Closing an energy window from both sides: 9 electrons in 7 orbitals of AsS at 2.75 Å

AsS, with its nuclei 2.75 Å apart along z. We keep 9 electrons in 7 localized ROHF/def2-SVP orbitals of the doublet, and freeze the other 40. Filled in the mean field: 1 = s(As), 2 = πy(As–S), 3 = px(S), 4 = σ(As–S). Half filled: 5 = px(As). Empty: 6 = πy*(As–S), 7 = σ*(As–S).

H = Σ h_pq E_pq + ½ Σ (pq|rs)(E_pq E_rs − δ_qr E_ps), where E_pq = a_p†a_q + b_p†b_q, and a and b annihilate up and down electrons. Our bounds are for this finite model, defined by these rounded integrals, with h_pq = h_qp, (pq|rs) = (qp|rs) = (rs|pq) and all others zero. Repulsion integrals under 4 were replaced by their mean field. All energies are in millihartree.
h11 = −2888, h22 = −2607, h33 = −2622, h44 = −2854, h55 = −2477, h66 = −2475, h77 = −2608, h14 = −223, h17 = −149, h26 = 42, h35 = 4, h47 = 83
(11|11) = 471, (11|22) = 195, (11|33) = 173, (11|44) = 318, (11|55) = 397, (11|66) = 366, (11|77) = 255, (22|22) = 396, (22|33) = 377, (22|44) = 293, (22|55) = 205, (22|66) = 239, (22|77) = 341, (33|33) = 451, (33|44) = 289, (33|55) = 194, (33|66) = 215, (33|77) = 353, (44|44) = 391, (44|55) = 306, (44|66) = 302, (44|77) = 337, (55|55) = 389, (55|66) = 324, (55|77) = 250, (66|66) = 344, (66|77) = 262, (77|77) = 371
(12|12) = 9, (14|14) = 39, (15|15) = 83, (16|16) = 71, (17|17) = 29, (23|23) = 22, (24|24) = 16, (25|25) = 4, (26|26) = 60, (27|27) = 18, (34|34) = 13, (35|35) = 17, (36|36) = 4, (37|37) = 19, (45|45) = 16, (46|46) = 15, (47|47) = 95, (56|56) = 20, (57|57) = 10, (67|67) = 12
(11|14) = −15, (11|17) = −19, (11|26) = 74, (11|35) = 39, (11|47) = 96, (22|14) = 20, (22|17) = 26, (22|26) = −77, (22|35) = −32, (22|47) = −77, (33|14) = 19, (33|17) = 27, (33|26) = −79, (33|35) = −49, (33|47) = −95, (44|14) = 42, (44|17) = 32, (44|26) = 9, (44|35) = 8, (44|47) = 15, (55|14) = 11, (55|17) = 5, (55|26) = 53, (55|35) = 35, (55|47) = 71, (66|14) = 13, (66|17) = 8, (66|26) = 46, (66|35) = 20, (66|47) = 49, (77|14) = 21, (77|17) = 24, (77|26) = −39, (77|35) = −19, (77|47) = −55
(12|16) = 25, (12|24) = 4, (12|46) = 5, (13|15) = 12, (14|17) = 33, (14|47) = 4, (15|34) = 8, (15|45) = 11, (15|57) = 8, (16|24) = 10, (16|46) = 10, (16|67) = 8, (17|26) = −5, (17|47) = −6, (23|36) = −9, (23|56) = 4, (24|27) = −10, (24|46) = 7, (24|67) = 11, (25|56) = 7, (26|35) = 26, (26|47) = 60, (27|46) = 7, (27|67) = −4, (34|37) = −12, (34|45) = 6, (34|57) = 6, (35|47) = 31, (45|57) = 12, (46|67) = 9

We want a narrow window on the energy E of the lowest doublet. Is the lower bound or the trial state more at fault? The variational 2-RDM (two-electron reduced density matrix) lower bound, or bootstrap, is a semidefinite program. Its unknowns are the one- and two-body moments (expectation values), and it minimizes ⟨H⟩ under conditions that the true state meets. The moments that it finds, the minimizer, need not be those of any state. They can be taken real, and averaged over spin rotations and the changes of orbitals' signs that leave H unchanged. For an open shell, averaging over rotations makes the program smaller but the bound weaker. We start with the sum rules ⟨N⟩ = 9, ⟨E_pq N⟩ = 9⟨E_pq⟩ and ⟨S²⟩ = ¾, and with ⟨O†O⟩ ≥ 0 for every O that removes two electrons (the P condition), adds two (Q) or moves one (G). At each step we try further conditions, going on to larger ones, up to a limit, if none gains much. We shortlist them by their results, and from that list keep the cheapest that gains at least nine tenths as much as the best. We then try some larger trial states, and take the smallest that would gain more than that condition did. As if full CI were out of reach, we allow at most 416 coefficients.

For orbital 1, say, α1 = a1†a1, β1 = b1†b1, α1′ = 1 − α1, n1 = E11, m1 = 2 − n1, q1 = n1 − 1, S1 is its spin, and z1, s1 and d1 project on zero, single and double occupation. A configuration lists the number of electrons in each orbital. The upper bound comes from a cheap configuration-interaction (CI) trial state, here CI in the configurations 2222100, 2121111, 2220102, 2022120, 0222120, 2211201, 2112210, 2022102 and 2122110, at −14322.326. Its main configurations, with their weights rounded down, are 2222100 55.3%, 2122110 28.5%, 2121111 11.8%, 2022120 2.9%, 2220102 0.43%, 2022102 0.27%. We start from the minimizer's likeliest configuration, and add others, now and later, in order of their gains in perturbation theory. Numbers are computed in floating point unless they are called proved. Proved bounds are rounded outwards. Unproved energies and gains can be off by 1 in their last digit, as we round them so that they add up. Working uses the printed numbers, an expectation value given without working uses the unrounded moments, and a 0 may be a small number rounded.

Step 1. P, Q and G give −14376.708, which leaves a gap of 54.382. We show a few of the moments, rounded, in units of 10⁻⁴. We mostly pick ones that differ a lot from the trial state's, or that a test below depends on.
moment | meaning | trial state | minimizer
m3 | holes in px(S) | 39 | 2150
n6 | electrons in πy*(As–S) | 4692 | 7114
q5 | excess electrons in px(As) | 39 | −749
m3q5 | holes in px(S) times excess electrons in px(As) | 39 | 689
S3·S5 | spin correlation of px(S) and px(As) | 0 | −1010
E62 | an electron from πy(As–S) to πy*(As–S) | 3093 | 2155
E74 | an electron from σ(As–S) to σ*(As–S) | −2341 | −4072
Against the trial state, the minimizer changes the terms of H that move no electrons by +75.81. Among the others, it saves most on moving an electron from σ(As–S) to σ*(As–S) (−38.10), then an electron from πy(As–S) to πy*(As–S) (−29.33), then two electrons from px(S) and σ(As–S) to px(As) and σ*(As–S) (−13.24).

Erdahl's T1 condition is ⟨O†O + OO†⟩ ≥ 0 for any sum O of products of three annihilators. The three-body terms cancel. T2 is like T1, but for products of a creator followed by two annihilators. The negative eigenvalues of the whole T1 matrix, over spin orbitals, add up to −5909 in those units, with most weight on products of the orbitals 266 (14%), 355 (12%), 256 (10%) and 356 (8%). Those of T2 add up to −22320, led by 7†47 (5%), 7†67 (5%), 6†47 (3%) and 2†25 (3%).

To find the numbered tests, we scan thousands of simple inequalities at the minimizer, and pick a few that it breaks, favouring short ones with a large estimated gain.

(1) X = m3 − q5, or 3 less the electrons in px(S) and px(As), takes integer values, so X² ≥ X.
⟨X⟩ = ⟨m3 − q5⟩ = 2150 − (−749) = 2899
⟨X²⟩ = ⟨1 + m3 + 2 z3 − s5 − 2 m3q5⟩ = 10000 + 2150 + 2(111) − 9211 − 2(689) = 1783
⟨½X(X − 1)⟩ = ½(1783) − ½(2899) = −558, which is impossible. The trial state gives 0.

(2) An odd number of electrons in s(As) and px(S) leaves a net spin. With Y = m1 + m3 − 2 q5 − 1 and T = S1 + S3, Y + 2Tz is odd, so its square is at least 1, and averaging over rotations gives 3Y² + 4T² ≥ 3.
⟨Y²⟩ = ⟨5 − m1 − m3 + 4 q5 + 2 z1 + 2 z3 − 4 s5 + 2 m1m3 − 4 m1q5 − 4 m3q5⟩ = 50000 − 347 − 2150 + 4(−749) + 2(67) + 2(111) − 4(9211) + 2(167) − 4(63) − 4(689) = 5345
⟨T²⟩ = ⟨¾ s1 + ¾ s3 + 2 S1·S3⟩ = ¾(214) + ¾(1928) + 2(−34) = 1538.5
⟨3Y² + 4T² − 3⟩ = 3(5345) + 4(1538.5) − 30000 = −7811, which is impossible. The trial state gives 468.

Braces limit O to some orbitals. Three sets in braces give the orbitals for each of O's three factors. Doublet or quartet limits O to that spin. We can ask that a few orbitals have a positive reduced density matrix, with only the electron numbers and spins that the other orbitals can complete. Its higher moments are new unknowns, shared with any other condition on those orbitals.
A condition's cost is its number of Lagrange multipliers: one for an equation or inequality, and r(r + 1)/2 for each spin block with r rows, which makes 3724 for P, Q and G. Its least eigenvalue is that of its matrix at the current minimizer, in the moments' units, with a row for each distinct product of operators. Its gain is the rise in the bound when we add it and solve again. A density matrix has a row for each allowed state. Higher moments are chosen to make the least eigenvalue as large as possible, even where kept conditions share them.
To search for good orbitals for a type of condition, we estimate the gains of many choices, solve with up to three of the most promising, and list the best. Other candidates may just take the orbitals of a numbered test. In all we solve with 10 conditions, and list 6.
condition | cost | least eigenvalue | gain
(1) alone | 1 | – | 0.520
density matrix of {4,5,7} | 104 | −14 | 0.836
density matrix of {1,3,5} | 104 | −23 | 0.627
doublet T1 on {2,5,6}{3,5,6}{3,5,6} | 153 | −415 | 2.009
T1 on {2,3,5,6} | 220 | −416 | 2.114
quartet T2 on {1,2,4,6,7}†{2,6,7}{4,6,7} | 465 | −210 | 0.491
We keep doublet T1 on {2,5,6}{3,5,6}{3,5,6}, and the gap falls to 52.373.

We can also lower the upper bound. The trial state has 16 coefficients, one for each spin-adapted configuration, and we try some with more.
trial state | coefficients | fall in energy
the same CI with 2221101, 1122111, 2020122 and 2021121 added | 26 | 28.939
the same CI with 2221101, 1122111, 2020122, 2021121, 2120112, 2110212, 0122112 and 2202102 added | 33 | 33.152
multireference CISD (up to two electrons moved from 2222100 or 2122110) | 248 | 35.402
CISDT (up to three electrons moved from 2222100) | 345 | 35.585
We move to the same CI with 2221101, 1122111, 2020122 and 2021121 added, at −14351.265, and the gap falls to 23.434.

Step 2.
moment | meaning | trial state | minimizer
m3 | holes in px(S) | 28 | 1027
z4 | σ(As–S) empty | 96 | 225
m3n6 | holes in px(S) times electrons in πy*(As–S) | 19 | 978
m4n7 | holes in σ(As–S) times electrons in σ*(As–S) | 2423 | 3278
E74 | an electron from σ(As–S) to σ*(As–S) | −4490 | −4097

The negative eigenvalues of T1 add up to −2717, led by 457 (16%), 467 (9%), 247 (8%) and 477 (6%). Those of T2 add up to −18711, led by 7†47 (5%), 2†47 (4%), 7†27 (4%) and 4†47 (4%).

(3) An odd number of electrons in s(As), πy(As–S), σ(As–S) and σ*(As–S) leaves a net spin. With Y = m1 − m2 + m4 − n7 + 1 and T = S1 + S2 + S4 + S7, Y + 2Tz is odd, so 3Y² + 4T² ≥ 3.
⟨Y²⟩ = ⟨1 + 3 m1 − m2 + 3 m4 − n7 + 2 z1 + 2 z2 + 2 z4 + 2 d7 − 2 m1m2 + 2 m1m4 − 2 m1n7 − 2 m2m4 + 2 m2n7 − 2 m4n7⟩ = 10000 + 3(340) − 5504 + 3(2534) − 3017 + 2(62) + 2(723) + 2(225) + 2(470) − 2(272) + 2(86) − 2(461) − 2(1699) + 2(2025) − 2(3278) = 5863
⟨T²⟩ = ⟨¾ s1 + ¾ s2 + ¾ s4 + ¾ s7 + 2 S1·S2 + 2 S1·S4 + 2 S1·S7 + 2 S2·S4 + 2 S2·S7 + 2 S4·S7⟩ = ¾(215) + ¾(4059) + ¾(2083) + ¾(2077) + 2(−43) + 2(−18) + 2(−147) + 2(−828) + 2(404) + 2(−1322) = 2417.5
⟨3Y² + 4T² − 3⟩ = 3(5863) + 4(2417.5) − 30000 = −2741, which is impossible. The trial state gives 1422. Mixing in 2741/4163 ≈ 66% of the trial state would repair it, so alone it can close at most that much of the gap.

(4) W = 3 S4·S7 − 5 S4·S5 vanishes unless σ(As–S) has an unpaired electron. If only orbital 7 has one too, W ≥ −9/4, and if only 5 has, W ≥ −5/4. If both have, W is −½ in the quartet and −3 or 4 in the doublets. So W ≥ −3 s4.
⟨3 s4 + 3 S4·S7 − 5 S4·S5⟩ = 3(2083) + 3(−1322) − 5(563) = −532, which is impossible. The trial state gives 557.

We solve with 12 conditions, and list 8.
condition | cost | least eigenvalue | gain
(3) alone | 1 | – | 0.252
(4) for every choice of orbitals | 210 | – | 0.077
T1 on {2,3,5,6} | 220 | −49 | 0.105
quartet T2 on {1,2,4,7}†{2,6,7}{4,6,7} | 300 | −161 | 0.493
density matrix of {1,2,4,7} | 847 | −3.7 | 1.988
T1 on {1,3,4,5,7} | 875 | −269 | 0.930
doublet T1 on {4,7}{1,4,6,7}{1,2,5,6,7} | 903 | −250 | 1.070
T1 on {4,7}{1,4,7}{1,2,3,5,6,7} | 911 | −266 | 1.037
The last addition has cut the gain of T1 on {2,3,5,6} from 2.114 to 0.105. We keep the density matrix of {1,2,4,7}, and the gap falls to 21.446.

trial state | coefficients | fall in energy
the same CI with 2120112, 1222101, 0122112 and 2110212 added | 34 | 5.753
CI with at most one singly occupied orbital | 105 | −74.703
CISDT (up to three electrons moved from 2222100) | 345 | 6.646
multireference CISD (up to two electrons moved from 2222100, 2122110 or 2121111) | 363 | 9.657
We move to the same CI with 2120112, 1222101, 0122112 and 2110212 added, at −14357.018, and the gap falls to 15.693.

Step 3.
moment | meaning | trial state | minimizer
m2 | holes in πy(As–S) | 6475 | 5070
m3 | holes in px(S) | 41 | 1420
m4n7 | holes in σ(As–S) times electrons in σ*(As–S) | 2680 | 3222
S3·S5 | spin correlation of px(S) and px(As) | 0 | −406
E74 | an electron from σ(As–S) to σ*(As–S) | −4140 | −4110
Against the trial state, the minimizer changes the terms of H that move no electrons by +17.02. Among the others, it saves most on moving an electron from σ(As–S) to σ*(As–S) (−10.39), then two electrons from πy(As–S) and σ(As–S) to πy*(As–S) and σ*(As–S) (−9.14), then two electrons from px(S) and σ(As–S) to px(As) and σ*(As–S) (−8.54).

The negative eigenvalues of T1 add up to −2103, led by 457 (20%), 557 (8%), 467 (8%) and 567 (7%). Those of T2 add up to −12874, led by 2†26 (6%), 7†47 (4%), 4†47 (4%) and 2†25 (3%).

(5) This tests the amplitude for moving an electron from s(As) to σ(As–S) with the T2 operators u = a5†a4a7, v = b5†b4a7 and w = a5†a1a7, writing (u,v) for ⟨u†v + vu†⟩.
(u,u) = ⟨α4α5′α7 + α4′α5α7′⟩ = ⟨¼ m4 + ¼ n7 + ¼ m4q5 − ¼ m4n7 − ¼ q5n7 − ⅓ S4·S5 + ⅓ S4·S7 − ⅓ S5·S7⟩ = 153
(v,v) = ⟨β4β5′α7 + β4′β5α7′⟩ = ⟨¼ m4 + ¼ n7 + ¼ m4q5 − ¼ m4n7 − ¼ q5n7 − ⅓ S4·S5 − ⅓ S4·S7 + ⅓ S5·S7⟩ = 686
(w,w) = ⟨α1α5′α7 + α1′α5α7′⟩ = ⟨¼ m1 + ¼ n7 + ¼ m1q5 − ¼ m1n7 − ¼ q5n7 − ⅓ S1·S5 + ⅓ S1·S7 − ⅓ S5·S7⟩ = 910
(u,v) = ⟨a4†b5†b4a5⟩ = ⟨−⅔ S4·S5⟩ = −386
(u,w) = ⟨−a4†a1α5 + a4†a1α7⟩ = ⟨−⅙ E41 − ⅙ E41q5 + ⅙ E41n7 + ⅙ E51E45 − ⅙ E71E47⟩ = 242
(v,w) = ⟨a5†b4†b5a1⟩ = ⟨⅙ E41 + ⅙ E41q5 + ⅓ E51E45⟩ = 123
For O = 4u + 2v − w, (O,O) = 16(153) + 4(686) + 910 + 16(−386) − 8(242) − 4(123) = −2502, which is impossible. The trial state gives 1029.

(6) X = n6 − m2, the electrons in πy(As–S) and πy*(As–S) less 2, takes integer values, so X² ≥ X.
⟨X⟩ = ⟨n6 − m2⟩ = 6527 − 5070 = 1457
⟨X²⟩ = ⟨m2 + n6 + 2 z2 + 2 d6 − 2 m2n6⟩ = 5070 + 6527 + 2(682) + 2(793) − 2(6645) = 1257
⟨½X(X − 1)⟩ = ½(1257) − ½(1457) = −100, which is impossible. The trial state gives 19.4. So alone it can close at most 100/119.4 ≈ 84% of the gap.

We solve with 24 conditions, and list 9. From a long list like this one we also drop some at random, but never the best of all.
condition | cost | least eigenvalue | gain
(6) alone | 1 | – | 0.078
T2 on {5}†{7}{1,4} | 13 | −157 | 0.140
(6) for every choice of orbitals | 21 | – | 0.099
density matrix of {1,4,5,7} | 847 | −7.7 | 0.871
doublet T1 on {4,7}{1,4,6,7}{1,2,5,6,7} | 903 | −230 | 0.807
T1 on {3,5}{1,4,7}{2,4,6,7} | 991 | −257 | 0.873
density matrices of {1,4,5,7} and {3,4,5,7} | 1694 | −7.7 | 1.699
T1 on {2,3,4,5,6,7} | 2695 | −167 | 1.031
doublet T1 on {5,6,7}{2,4,5,7}{1,2,3,4,6,7} | 3081 | −249 | 1.369
We keep the density matrices of {1,4,5,7} and {3,4,5,7}, and the gap falls to 13.994.

trial state | coefficients | fall in energy
the same CI with 1022121 and 0222102 added | 37 | 1.539
the same CI with 1022121, 0222102, 1021122, 1121112, 2012220, 1221102, 2011221 and 2111211 added | 54 | 3.385
multireference CISD (up to two electrons moved from 2222100 or 2122110) | 248 | 0.710
CI with at most three singly occupied orbitals | 385 | −41.387
We move to the same CI with 1022121, 0222102, 1021122, 1121112, 2012220, 1221102, 2011221 and 2111211 added, at −14360.403, and the gap falls to 10.609.

Step 4.
moment | meaning | trial state | minimizer
m2 | holes in πy(As–S) | 6546 | 5194
m3 | holes in px(S) | 62 | 1241
S2·S4 | spin correlation of πy(As–S) and σ(As–S) | −617 | −635
S3·S5 | spin correlation of px(S) and px(As) | 0 | −313
E62E74 | electrons from πy(As–S) to πy*(As–S) and from σ(As–S) to σ*(As–S) | −2766 | −3745

The negative eigenvalues of T1 add up to −980, led by 267 (15%), 567 (11%), 467 (11%) and 667 (10%). Those of T2 add up to −9080, led by 2†26 (9%), 2†25 (7%), 6†47 (4%) and 7†47 (3%).

(7) While πy(As–S) holds one electron, the other orbitals have spin 0 or 1, to make ½ in all. Then S2·S = ½(S² + S2² − (S − S2)²) is ¾ or −¼. So S2·S ≥ −¼ s2.
⟨S2·S⟩ = ⟨¾ s2 + S1·S2 + S2·S3 + S2·S4 + S2·S5 + S2·S6 + S2·S7⟩ = ¾(3804) + (−34) + 4 + (−635) + (−2187) + (−1798) + 387 = −1410
⟨¼ s2 + S2·S⟩ = ¼(3804) + (−1410) = −459, which is impossible. The trial state gives 49.

T2′ extends T2 by letting each of its two squares add its own single annihilators, on any of the same orbitals, to O.
We solve with 12 conditions, and list 6.
condition | cost | least eigenvalue | gain
(7) for every choice of orbitals | 7 | – | 0.098
density matrix of {2,4,6,7} | 847 | −5.3 | 1.235
T1 on {1,2,3,4,6,7} | 2695 | −144 | 0.620
T2′ on {2,4,6,7} | 2928 | −190 | 0.543
doublet T1 on {5,6,7}{2,4,5,7}{1,2,3,4,6,7} | 3081 | −144 | 0.565
quartet T2 on {1,2,4,5,6,7}†{1,3,4,5,7}{2,3,4,5,7} | 4095 | −108 | 0.484
We keep the density matrix of {2,4,6,7}, and the gap falls to 9.374.

trial state | coefficients | fall in energy
the same CI with 2010222, 0022122, 2202102 and 2210202 added | 58 | 0.633
the same CI with 2010222, 0022122, 2202102, 2210202, 1111212, 1221120, 1112211 and 2102112 added | 72 | 0.818
CISD (up to two electrons moved from 2222100) | 141 | −14.835
multireference CISD (up to two electrons moved from 2222100, 2122110 or 2121111) | 363 | 0.519
The condition gained more, so the trial state stays.

Step 5.
moment | meaning | trial state | minimizer
m2 | holes in πy(As–S) | 6546 | 5127
m3 | holes in px(S) | 62 | 1243
s5 | px(As) singly occupied | 9938 | 9572
E53E74 | electrons from px(S) to px(As) and from σ(As–S) to σ*(As–S) | −282 | −1708
E62E74 | electrons from πy(As–S) to πy*(As–S) and from σ(As–S) to σ*(As–S) | −2766 | −3491
Against the trial state, the minimizer changes the terms of H that move no electrons by +10.44. Among the others, it saves most on moving two electrons from px(S) and σ(As–S) to px(As) and σ*(As–S) (−8.84), then two electrons from πy(As–S) and σ(As–S) to πy*(As–S) and σ*(As–S) (−8.17), then an electron from σ(As–S) to σ*(As–S) (−8.16).

The negative eigenvalues of T1 add up to −459, led by 567 (16%), 256 (11%), 477 (8%) and 367 (8%). Those of T2 add up to −6406, led by 2†26 (13%), 2†25 (11%), 4†45 (3%) and 4†46 (2%).

(8) This tests the amplitude for moving an electron from πy(As–S) to πy*(As–S) with the T2 operators u = b2†a2a6, v = b5†a2a5 and w = b5†a5a6.
(u,u) = ⟨α2β2′α6 + α2′β2α6′⟩ = ⟨½ m2 − z2 + ⅔ S2·S6⟩ = 553
(v,v) = ⟨α2α5β5′ + α2′α5′β5⟩ = ⟨½ s5 + ⅔ S2·S5⟩ = 3424
(w,w) = ⟨α5β5′α6 + α5′β5α6′⟩ = ⟨½ s5 + ⅔ S5·S6⟩ = 5540
(u,v) = ⟨−a6†b5†b2a5⟩ = ⟨−⅙ E62 − ⅙ E62q5 − ⅓ E52E65⟩ = 1285
(u,w) = ⟨−a2†b5†b2a5⟩ = ⟨⅔ S2·S5⟩ = −1362
(v,w) = ⟨−a6†a2α5 + a6†a2β5⟩ = ⟨⅙ E62 + ⅙ E62q5 + ⅓ E52E65⟩ = −1285
For O = 6u − 2v + w, (O,O) = 36(553) + 4(3424) + 5540 − 24(1285) + 12(−1362) − 4(−1285) = −2900, which is impossible. The trial state gives 9488.

We solve with 10 conditions, and list 6.
condition | cost | least eigenvalue | gain
(8) for every choice of orbitals | 210 | – | 0.016
density matrix of {2,3,5,6} | 847 | −5.4 | 0.762
quartet T2 on {1,4,7}†{1,3,4,5,7}{2,3,4,5,7} | 1035 | −26 | 0.116
T1 on {2,3,4,5,6,7} | 2695 | −59 | 0.209
T1 on {1,2,3,4,6,7} | 2695 | −23 | 0.133
all of T1 | 6958 | −85 | 0.567
We keep the density matrix of {2,3,5,6}, and the gap falls to 8.612.

trial state | coefficients | fall in energy
the same CI with 2010222 and 0022122 added | 56 | 0.380
the same CI with 2010222, 0022122, 2202102 and 2210202 added | 58 | 0.633
the same CI with 2010222, 0022122, 2202102, 2210202, 1111212, 1221120, 1112211 and 2102112 added | 72 | 0.818
multireference CISD (up to two electrons moved from 2222100, 2122110 or 2121111) | 363 | 0.519
We move to the same CI with 2010222, 0022122, 2202102, 2210202, 1111212, 1221120, 1112211 and 2102112 added, at −14361.221, and the gap falls to 7.794.

We stop here, at our limit of five steps.

These five additions cost 4388. Leaving out each addition in turn would lose 0.000, 0.683, 1.051, 1.293 and 0.762. So doublet T1 on {2,5,6}{3,5,6}{3,5,6} could now be dropped. For comparison, with the last trial state, P, Q and G would leave 10.797 with all of T1 at a cost of 6958, or 2.962 with all of T2′ at a cost of 74781.

For the member of the multiplet with Sz = S, which S₊ annihilates, instead of the average over rotations, P, Q and G alone would cost 10675 and leave an energy gap of 10.348.

For the conditions that we kept, the Lagrange multipliers write H as a constant plus terms with nonnegative expectation values (a sum-of-squares certificate, too long to print). Rounding them and the trial state, checking in exact arithmetic and rounding the result outwards proves −14369.016 ≤ E ≤ −14361.220.
Evaluating the certificate in the trial state shows where the remaining gap is, rounded so as to add up: 0.087 in P, 0.901 in Q, 3.741 in G, 0.407 in the density matrix of {1,2,4,7}, 0.893 in the density matrices of {1,4,5,7} and {3,4,5,7}, 1.137 in the density matrix of {2,4,6,7} and 0.628 in the density matrix of {2,3,5,6}. The other condition has under 0.001. Full CI, which is affordable here, gives −14361.673, so 0.452 of the gap is the trial state's own error.